Two-sided bounds on the three lowest triplet M = 0⁻ levels of charges −1, −1, +3 with masses 1, 1, ∞ in a plane

Particles 1, 2 and 3 have charges −1, −1, +3 and masses 1, 1, ∞, and move in a continuous plane, with 1/r potentials. The first two are identical, with spin ½. With ħ = 1,
H = p₁²/2 + p₂²/2 − 3/r₁ − 3/r₂ + 1/r₁₂,
where r₁ and r₂ are measured from particle 3.
The triplet M = 0⁻ sector has angular momentum 0, odd parity under reflection and antisymmetry in the positions of 1 and 2. It has no s orbitals, so its continuum starts at E∞ = −2, the 2p energy of the pair (1, 3). Enclose its lowest levels E₁ ≤ E₂ ≤ E₃, relative to the binding energies Bₖ = E∞ − Eₖ.

Bounds and the final ranges are rounded outwards (lower ends down, upper ends up). Gaps, shortfalls and percentages in the text come from the printed numbers, unless stated otherwise.

Dropping the repulsion. Removing the positive term 1/r₁₂ lowers every level and leaves the hydrogenic energies −4.5/(n₁ − ½)² − 4.5/(n₂ − ½)², of which those with both particles above 2p lie in the continuum. So E₁ ≥ −4.0000 (2p²), E₂ ≥ −2.7200 (2p3p), E₃ ≥ −2.3674 (2p4p) and E₄ ≥ −2.2223 (2p5p). These products are antisymmetrized and coupled to M = 0⁻. The radial functions begin 2p ∝ r exp(−2r), 3p ∝ r(1 − 0.8r) exp(−1.2r), 4p ∝ r(1 − (8/7)r + 0.245r²) exp(−(6/7)r) and 5p ∝ r(1 − (4/3)r + (4/9)r² − 0.0395r³) exp(−(2/3)r).

Bazley's projection. Part of the repulsion can be put back: summed over the lowest j of these states, Cauchy–Schwarz gives 1/r₁₂ ≥ Σ |m⟩(D⁻¹)ₘₙ⟨n| with Dₘₙ = ⟨m|r₁₂|n⟩. For 2p², 2p3p, 2p4p and 2p5p,
D ≈ [1.45, −0.411, −0.167, −0.0991; −0.411, 3.16, −0.880, −0.362; −0.167, −0.880, 6.10, −1.65; −0.0991, −0.362, −1.65, 10.1],
D⁻¹ ≈ [0.726, 0.108, 0.0401, 0.0175; 0.108, 0.350, 0.0597, 0.0233; 0.0401, 0.0597, 0.182, 0.0323; 0.0175, 0.0233, 0.0323, 0.105],
whose diagonal keeps 85%, 82%, 81% and 76% of their mean repulsions 0.859, 0.429, 0.225 and 0.139. Adding such a matrix, unrounded, to the j energies and diagonalizing gives the bounds below, for some of the j tried. States left out keep their energies, and are named in brackets where they set a bound.
j | up to | E₁ ≥ | E₂ ≥ | E₃ ≥ | E₄ ≥
1 | 2p² | −3.3102 | −2.7200 (2p3p) | −2.3674 (2p4p) | −2.2223 (2p5p)
2 | 2p3p | −3.2934 | −2.3818 | −2.3674 (2p4p) | −2.2223 (2p5p)
3 | 2p4p | −3.2894 | −2.3805 | −2.2223 (2p5p) | −2.1772
4 | 2p5p | −3.2877 | −2.3793 | −2.1849 | −2.1488 (2p6p)
5 | 2p6p | −3.2868 | −2.3787 | −2.1847 | −2.1087
9 | 2p10p | −3.2856 | −2.3779 | −2.1843 | −2.1087

Temple and Lehmann. Take the bound on E₄ as ρ = −2.1087. No level lies between E₃ and ρ, so (H − E₃)(H + 2.1087) ≥ 0. Any ψ with ⟨H⟩ < −2.1087 and variance σ² then gives E₃ ≥ ⟨H⟩ − σ²/(−2.1087 − ⟨H⟩). Temple's bound uses the third Rayleigh–Ritz function, and Lehmann's the function that maximizes the right-hand side, among
ψ = AP(Ω) exp(−2r₁ − 0.74r₂) + AP(Ω − 2) exp(−2.3r₁ − 2.3r₂) − (1 ↔ 2),
where A = x₁y₂ − y₁x₂, and each P(n) is any polynomial of degree n in r₁, r₂, r₁₂ (absent for n < 0). For φ = A exp(−2r₁ − 0.74r₂), with θᵢ the angle at particle i,
Hφ/φ ≈ −2.2738 − 1.89/r₂ + 1/r₁₂,
[H, r₁₂]φ/φ ≈ −3/r₁₂ + 2 cos θ₁ + 0.74 cos θ₂,
so a factor 1 + (1/3)r₁₂ cancels φ's pole at r₁₂ = 0. The table gives the Ritz upper bound, that function's variance, the two lower bounds, and the gap from Lehmann to Ritz.
Ω | terms | Ritz | σ² | Temple | Lehmann | gap/B₃ | seconds
1 | 4 | −0.80 | 2.60 | – | – | – | 0.05
2 | 11 | −2.1585 | 0.0392 | −2.95 | −2.35 | 1.1 | 0.1
3 | 23 | −2.1738 | 0.00182 | −2.202 | −2.1834 | 0.055 | 0.2
4 | 42 | −2.17451 | 1.66e-4 | −2.1771 | −2.17527 | 0.0044 | 0.3
5 | 69 | −2.174533 | 9.99e-6 | −2.17469 | −2.174614 | 4.6e-4 | 0.4
7 | 154 | −2.17453437 | 5.25e-7 | −2.1745424 | −2.1745391 | 2.7e-5 | 2
9 | 290 | −2.17453437 | 8.54e-8 | −2.1745357 | −2.17453509 | 4.1e-6 | 6
Up to Ω = 1 the Ritz value exceeds −2.1087, so no lower bound is given. At Ω = 3, by the unrounded values, Lehmann gives up about 1.9e-4 in ⟨H⟩ to cut σ² from 0.00182 to 6.29e-4. Interval arithmetic certifies −2.17453509 ≤ E₃ ≤ −2.17453437, and the upper bound gives the scale B₃ ≈ 0.1745.

A certificate of 10 terms:
ψ = (1 − 0.981r₂ + 0.265r₂² − 0.0323r₂r₁₂ − 0.0507r₂³ + 0.00602r₂²r₁₂ + 0.00601r₂⁴) A exp(−2r₁ − 0.74r₂) + (0.25r₁₂ − 0.173r₁r₂ + 0.224r₂r₁₂) A exp(−2.3r₁ − 2.3r₂) − (1 ↔ 2)
has ⟨H⟩ ≈ −2.17294 and σ² ≈ 7.11e-4. Subtracting 7.11e-4/0.06424 gives E₃ ≥ −2.1841, which is 0.055 B₃ short of the upper bound. Refitting without each term in turn, with unrounded coefficients, multiplies the shortfall by 5.5, 4.8, 2.3, 2.0, 1.7, 1.7, 2.9, 1.6, 1.2, 1.2.

Where the slack in E₃ is. By quadrature, each range of the larger distance holds these shares of the Ritz function's probability and variance:
max(r₁, r₂) | probability at Ω = 5 | σ² at Ω = 3 | σ² at Ω = 5
below 0.4 | < 0.1% | 20.4% | 18.1%
0.4 to 2 | 2.8% | 63.0% | 64.9%
2 to 9 | 53.8% | 14.1% | 15.8%
9 to 20 | 43.4% | 2.5% | 1.1%
above 20 | < 0.1% | < 0.1% | 0.1%

Level 2. The lower bound on E₃, rounded down, now serves as ρ = −2.175, with
ψ = AP(Ω) exp(−2r₁ − 1.4r₂) + AP(Ω − 2) exp(−3r₁ − 3r₂) − (1 ↔ 2). Its first term has Hφ/φ ≈ −2.98 − 0.9/r₂ + 1/r₁₂.
Ω | terms | Ritz | σ² | Temple | Lehmann | gap/B₂ | seconds
1 | 4 | −2.15 | 0.381 | – | – | – | 0.03
2 | 11 | −2.332 | 0.0665 | −2.76 | −2.415 | 0.24 | 0.07
3 | 23 | −2.3502 | 0.0111 | −2.414 | −2.3567 | 0.018 | 0.1
4 | 42 | −2.35251 | 0.001326 | −2.3600 | −2.35301 | 0.0014 | 0.2
5 | 69 | −2.352699 | 1.214e-4 | −2.35339 | −2.352742 | 1.2e-4 | 0.3
7 | 154 | −2.35271365 | 6.15e-7 | −2.3527172 | −2.35271435 | 2.0e-6 | 1
9 | 290 | −2.352713697 | 2.16e-8 | −2.35271382 | −2.352713764 | 1.9e-7 | 5
Up to Ω = 1 the Ritz value exceeds −2.175, so no lower bound is given. At Ω = 2, by the unrounded values, Lehmann gives up about 0.010 in ⟨H⟩ to cut σ² from 0.0665 to 0.0136. So −2.352713764 ≤ E₂ ≤ −2.352713697, and the upper bound gives the scale B₂ ≈ 0.3527.

A certificate of 9 terms:
ψ = (r₂ + 0.31r₁₂ − 0.99r₂² − 0.21r₂r₁₂ + 0.31r₂³ − 0.079r₂⁴) A exp(−2r₁ − 1.4r₂) + (1.1 + 1.3r₂ + r₂²) A exp(−3r₁ − 3r₂) − (1 ↔ 2)
has ⟨H⟩ ≈ −2.3513 and σ² ≈ 0.00205. Subtracting 0.00205/0.1763 gives E₂ ≥ −2.363, which is 0.029 B₂ short of the upper bound. Refitted without each term in turn, the shortfall grows by factors of 7.4, 7.7, 3.7, 5.1, 2.1, 3.8, 12, 1.6, 1.8.

Uncertified moments of three trial functions for E₂, where a cusp is the mean logarithmic slope of ψ/A at contact:
function | Ritz, Ω = 2 | Lehmann, Ω = 2 | Ritz, Ω = 9
⟨r₁⟩ = ⟨r₂⟩ | 2.233 | 2.104 | 2.558
⟨r₁₂⟩ | 3.644 | 3.404 | 4.269
⟨1/r₁₂⟩ | 0.3537 | 0.3945 | 0.3054
cusp in r₁ (Kato's value: −2) | −2.191 | −2.034 | −2.000
cusp in r₁₂ (Kato's value: 1/3) | 0.211 | 0.254 | 0.332

Level 1. The lower bound on E₂, rounded down, now serves as ρ = −2.353, with
ψ = AP(Ω) exp(−2r₁ − 2r₂) + AP(Ω − 2) exp(−4.4r₁ − 4.4r₂) − (1 ↔ 2). Its first term has Hφ/φ ≈ −4 + 1/r₁₂.
Ω | terms | Ritz | σ² | Temple | Lehmann | gap/B₁ | seconds
0 | 1 | −3.14 | 0.262 | −3.48 | −3.48 | 0.28 | 0.01
1 | 3 | −3.2043 | 0.0338 | −3.245 | −3.226 | 0.018 | 0.01
2 | 8 | −3.20979 | 0.00242 | −3.2127 | −3.2115 | 0.0014 | 0.05
3 | 16 | −3.209926 | 3.85e-4 | −3.21038 | −3.21022 | 2.4e-4 | 0.09
4 | 29 | −3.2099434 | 7.02e-5 | −3.210026 | −3.210002 | 4.8e-5 | 0.2
6 | 72 | −3.20994551 | 9.84e-7 | −3.2099467 | −3.20994636 | 7.0e-7 | 0.6
8 | 145 | −3.209945539 | 3.04e-8 | −3.209945575 | −3.209945563 | 2.0e-8 | 2
So −3.209945563 ≤ E₁ ≤ −3.209945539, and the upper bound gives the scale B₁ ≈ 1.210.

A certificate of 8 terms:
ψ = (1 + 0.3r₁₂ + 0.27r₂² − 0.056r₁r₂ − 0.045r₁₂² − 0.071r₁r₂² + 0.055r₁r₂r₁₂) A exp(−2r₁ − 2r₂) + (−0.15r₁₂²) A exp(−4.4r₁ − 4.4r₂) − (1 ↔ 2)
has ⟨H⟩ ≈ −3.209655 and σ² ≈ 8.43e-4. Subtracting 8.43e-4/0.856655 gives E₁ ≥ −3.21064, which is 5.7e-4 B₁ short of the upper bound. Refitted without each term in turn, the shortfall grows by factors of 440, 51, 21, 1.9, 6.7, 2.4, 4.8, 1.3.

Lehmann's bound on E₁ at Ω = 6, with other proved values of ρ, each rounded down, and its shortfall from the upper bound −3.209945539:
level that ρ bounds, and how | ρ | E₁ ≥ | shortfall/B₁
E₂, no repulsion | −2.72 | −3.20994699 | 1.2e-6
E₂, Bazley, j = 9 | −2.378 | −3.20994638 | 7.0e-7
E₂, as above | −2.353 | −3.20994636 | 6.8e-7
Lehmann's method can also skip a level. Bazley gives E₃ ≥ −2.19, and if (H − E)(H + 2.19) is negative on a two-dimensional space, then two levels lie in between, so E₁ > E. At Ω = 6 that gives E₁ ≥ −3.20994622, and cuts the shortfall from 6.8e-7 to 5.6e-7 B₁.
Taking E∞ for ρ, as if no level lay between, would return −2.35, which exceeds the upper bound and is false.

Bazley's slack. At j = 9, with an eigenvector of about 0.992 2p² − 0.12 2p3p − 0.033 2p4p − 0.016 2p5p + …, the bound E₁ ≥ −3.2856 falls short of the best upper bound by 0.063 B₁. By the unrounded bounds, adding the single state 3p² recovers 0.44% of the shortfall, 3d² 3.1% and 3p4p 0.12%. These gains needn't add, and these states together recover 4.3%.

What follows. Far out, the outer particle feels −2/r, so B = 2/ν² defines an effective quantum number ν. The last 3 columns show how far each lower bound falls short of the best upper one, divided by that level's scale.
k | Bₖ | ν | no repulsion | Bazley | Lehmann
1 | 1.209945539 to 1.209945563 | 1.285 to 1.286 | 0.65 | 0.063 | 2.0e-8
2 | 0.352713697 to 0.352713764 | 2.381 to 2.382 | 1.0 | 0.071 | 1.9e-7
3 | 0.17453437 to 0.17453509 | 3.385 to 3.386 | 1.1 | 0.056 | 4.1e-6